Ising chain, with J₁, J₃, J₄, K and h

An infinite chain has spins σ = ±1. The energy is the sum over i of w = J₁σᵢ₋₁σᵢ + J₃σᵢ₋₃σᵢ + J₄σᵢ₋₄σᵢ + Kσᵢ₋₄σᵢ₋₃σᵢ₋₁σᵢ − hσᵢ. Bound the least energy per site, E₀, over all sequences, for (J₁, J₃, J₄, K, h) = (1, 1, 1, 2, 1) and (3, 3, 8, −8, 7).

A sequence is a walk v → v′ on 16 states, the last four symbols, and w(x) is the cost of appending x. For any function u, u(v′) − u(v) telescopes, so E₀ ≥ min [w + u(v′) − u(v)] over all steps. Any cycle's mean cost is an upper bound, and the best u reaches the minimum mean cycle.

For (1, 1, 1, 2, 1), no step is cheaper than appending + to −−+−, so E₀ ≥ −1 − 1 − 1 − 2 − 1 = −6. Howard's policy iteration chooses one step p from each state, at first the cheapest. It keeps the best cycle, reroutes the states that miss it, and solves u(v) = w − (cycle mean) + u(v′) along p. The next round takes the steps of least w + u(v′). The table gives each round's p, after rerouting, and its u.

v | w(+) | w(−) | p₁ | u₁ | p₂ | u₂ | p₃ | u₃ | p₄ | u₄
++++ | 4 | −4 | − | 0 | − | 0 | − | 0 | − | 0
+++− | −2 | 2 | + | 12/7 | + | 12/7 | + | 12/7 | + | 5/3
++−+ | 4 | −4 | − | 10/7 | − | 10/7 | − | 10/7 | − | 4/3
++−− | −2 | 2 | + | 22/7 | + | 12/7 | + | 12/7 | + | 2
+−++ | −2 | 2 | + | 4/7 | + | 4/7 | + | 4/7 | + | 2/3
+−+− | 0 | 0 | + | 22/7 | + | 22/7 | + | 22/7 | − | 3
+−−+ | −2 | 2 | + | 20/7 | − | 10/7 | − | 10/7 | − | 5/3
+−−− | 0 | 0 | + | 50/7 | − | −2 | − | −2 | − | −5/3
−+++ | −2 | 2 | + | 2/7 | + | 2/7 | + | 2/7 | + | 1/3
−++− | 0 | 0 | + | 26/7 | + | 26/7 | + | 26/7 | + | 11/3
−+−+ | −2 | 2 | + | 6/7 | + | 6/7 | + | 6/7 | + | 1
−+−− | 0 | 0 | + | 36/7 | + | 26/7 | − | 2/7 | − | 2/3
−−++ | 0 | 0 | + | 18/7 | + | 18/7 | + | 18/7 | + | 8/3
−−+− | −6 | 6 | + | −20/7 | + | −20/7 | + | −20/7 | + | −8/3
−−−+ | 0 | 0 | + | 34/7 | − | −4/7 | − | −4/7 | − | −1/3
−−−− | −6 | 6 | + | 8/7 | + | −30/7 | + | −30/7 | + | −4

Gaps are relative to the full range of the energy per site, from the minimum to the maximum mean cycle, 25/3.
Round 1: repeating (−+−++++) gives E₀ ≤ −16/7. The worst step, −−−+ → −−+−, gives E₀ ≥ −20/7 − 34/7 = −54/7, a gap of 65%.
Round 2: repeating (−+−++++) gives E₀ ≤ −16/7. The worst step, −+−− → +−−−, gives E₀ ≥ −2 − 26/7 = −40/7, a gap of 41%.
Round 3: repeating (−+−++++) gives E₀ ≤ −16/7. The worst step, +−+− → −+−−, gives E₀ ≥ 2/7 − 22/7 = −20/7, a gap of 6.9%.
Round 4: repeating (−+−−−−+−++++) gives E₀ ≤ −7/3. Take u = u₄. Then no excess Δ = w + u(v′) − u(v) + 7/3 is negative:

v | u | Δ(+) | Δ(−)
++++ | 0 | 19/3 | 0
+++− | 5/3 | 0 | 14/3
++−+ | 4/3 | 17/3 | 0
++−− | 2 | 0 | 2/3
+−++ | 2/3 | 0 | 22/3
+−+− | 3 | 1/3 | 0
+−−+ | 5/3 | 4/3 | 0
+−−− | −5/3 | 11/3 | 0
−+++ | 1/3 | 0 | 17/3
−++− | 11/3 | 0 | 2/3
−+−+ | 1 | 0 | 19/3
−+−− | 2/3 | 10/3 | 0
−−++ | 8/3 | 0 | 10/3
−−+− | −8/3 | 0 | 35/3
−−−+ | −1/3 | 16/3 | 0
−−−− | −4 | 0 | 25/3

Δ vanishes along −−+− → −+−+ → +−++ → −+++ → ++++ → +++− → ++−+ → +−+− → −+−− → +−−− → −−−− → −−−+ → −−+−, which repeats (++++−+−−−−+−), so E₀ = (−J₄ − 3K)/3 = −7/3. No other cycle ties. A cheapest fault, …(++++−+−−−−+−) ++++−+−++++−+−−−−+− (++++−+−−−−+−)…, pays 1/3 on +−+− → −+−+. Now vary h ≥ 0 alone. As E₀ is concave, certificates at the crossings and limits (not shown) prove the whole table.

a ground state | E₀ | range
(++++−+−−−−+−) | −7/3 | 0 ≤ h ≤ 10/9
(++++−+−) | (−13 − 3h)/7 | 10/9 ≤ h ≤ 22/3
(++++−) | (−3 − 3h)/5 | 22/3 ≤ h ≤ 14
(+) | 5 − h | h ≥ 14

For (3, 3, 8, −8, 7), no step is cheaper than appending + to −++−, so E₀ ≥ −3 + 3 − 8 − 8 − 7 = −23.

v | w(+) | w(−) | p₁ | u₁ | p₂ | u₂ | p₃ | u₃ | p₄ | u₄
++++ | −1 | 1 | − | 32 | − | 32 | − | 41/3 | − | 41/3
+++− | 9 | −9 | + | 20 | + | 20 | − | 0 | − | 0
++−+ | −1 | 1 | + | 0 | + | 0 | + | 142/3 | + | 47
++−− | 9 | −9 | + | 20 | − | 10 | − | −11/3 | − | −11/3
+−++ | 9 | −9 | − | −10 | − | −10 | − | 107/3 | + | 106/3
+−+− | −13 | 13 | + | −2 | + | −2 | + | 47 | − | 121/3
+−−+ | 9 | −9 | − | 0 | − | 0 | + | 25 | + | 25
+−−− | −13 | 13 | + | 8 | + | 8 | + | −22/3 | + | −22/3
−+++ | −1 | 1 | + | 42 | − | 32 | − | 41/3 | − | 41/3
−++− | −23 | 23 | + | −12 | + | −12 | − | 32 | − | 32
−+−+ | −1 | 1 | + | 0 | + | 0 | + | 142/3 | + | 47
−+−− | −23 | 23 | + | −12 | + | −12 | + | 44/3 | + | 44/3
−−++ | −23 | 23 | − | 22 | − | 22 | + | 10/3 | + | 10/3
−−+− | −13 | 13 | + | −2 | + | −2 | + | 47 | − | 121/3
−−−+ | −23 | 23 | + | 10 | + | 10 | + | −7 | + | −7
−−−− | −13 | 13 | + | 8 | + | 8 | + | −22/3 | + | −22/3

Gaps are relative to the full range, 86/3.
Round 1: repeating (+−+) gives E₀ ≤ −11. A worst step, ++−− → +−−−, gives E₀ ≥ −9 + 8 − 20 = −21, a gap of 35%.
Round 2: repeating (+−+) gives E₀ ≤ −11. The worst step, +++− → ++−−, gives E₀ ≥ −9 + 10 − 20 = −19, a gap of 28%.
Round 3: repeating (−−+++−) gives E₀ ≤ −38/3. A worst step, +−+− → −+−−, gives E₀ ≥ 13 + 44/3 − 47 = −58/3, a gap of 23%.
Round 4: repeating (−−+++−) gives E₀ ≤ −38/3. Take u = u₄. Then no excess Δ = w + u(v′) − u(v) + 38/3 is negative:

v | u | Δ(+) | Δ(−)
++++ | 41/3 | 35/3 | 0
+++− | 0 | 206/3 | 0
++−+ | 47 | 0 | 7
++−− | −11/3 | 151/3 | 0
+−++ | 106/3 | 0 | 1/3
+−+− | 121/3 | 19/3 | 0
+−−+ | 25 | 0 | 19
+−−− | −22/3 | 0 | 77/3
−+++ | 41/3 | 35/3 | 0
−++− | 32 | 14/3 | 0
−+−+ | 47 | 0 | 7
−+−− | 44/3 | 0 | 41/3
−−++ | 10/3 | 0 | 193/3
−−+− | 121/3 | 19/3 | 0
−−−+ | −7 | 0 | 83
−−−− | −22/3 | 0 | 77/3

Δ vanishes along +−−− → −−−+ → −−++ → −+++ → +++− → ++−− → +−−−, which repeats (+++−−−), so E₀ = (J₁ − 3J₃ − J₄ + 3K)/3 = −38/3. No other cycle ties. A cheapest fault, …(+++−−−) ++++−−− (+++−−−)…, pays 35/3 on −+++ → ++++. Now vary K alone.

a ground state | E₀ | range
(+++−−−) | (3K − 14)/3 | K ≤ −61/12
(++++−−−) | (3K − 53)/7 | −61/12 ≤ K ≤ −1
(++++−−−−) | −8 | −1 ≤ K ≤ 3
(++++−+−−+−) | (−31 − 3K)/5 | 3 ≤ K ≤ 53/6
(++++−+−−−−+−) | (−8 − 3K)/3 | K ≥ 53/6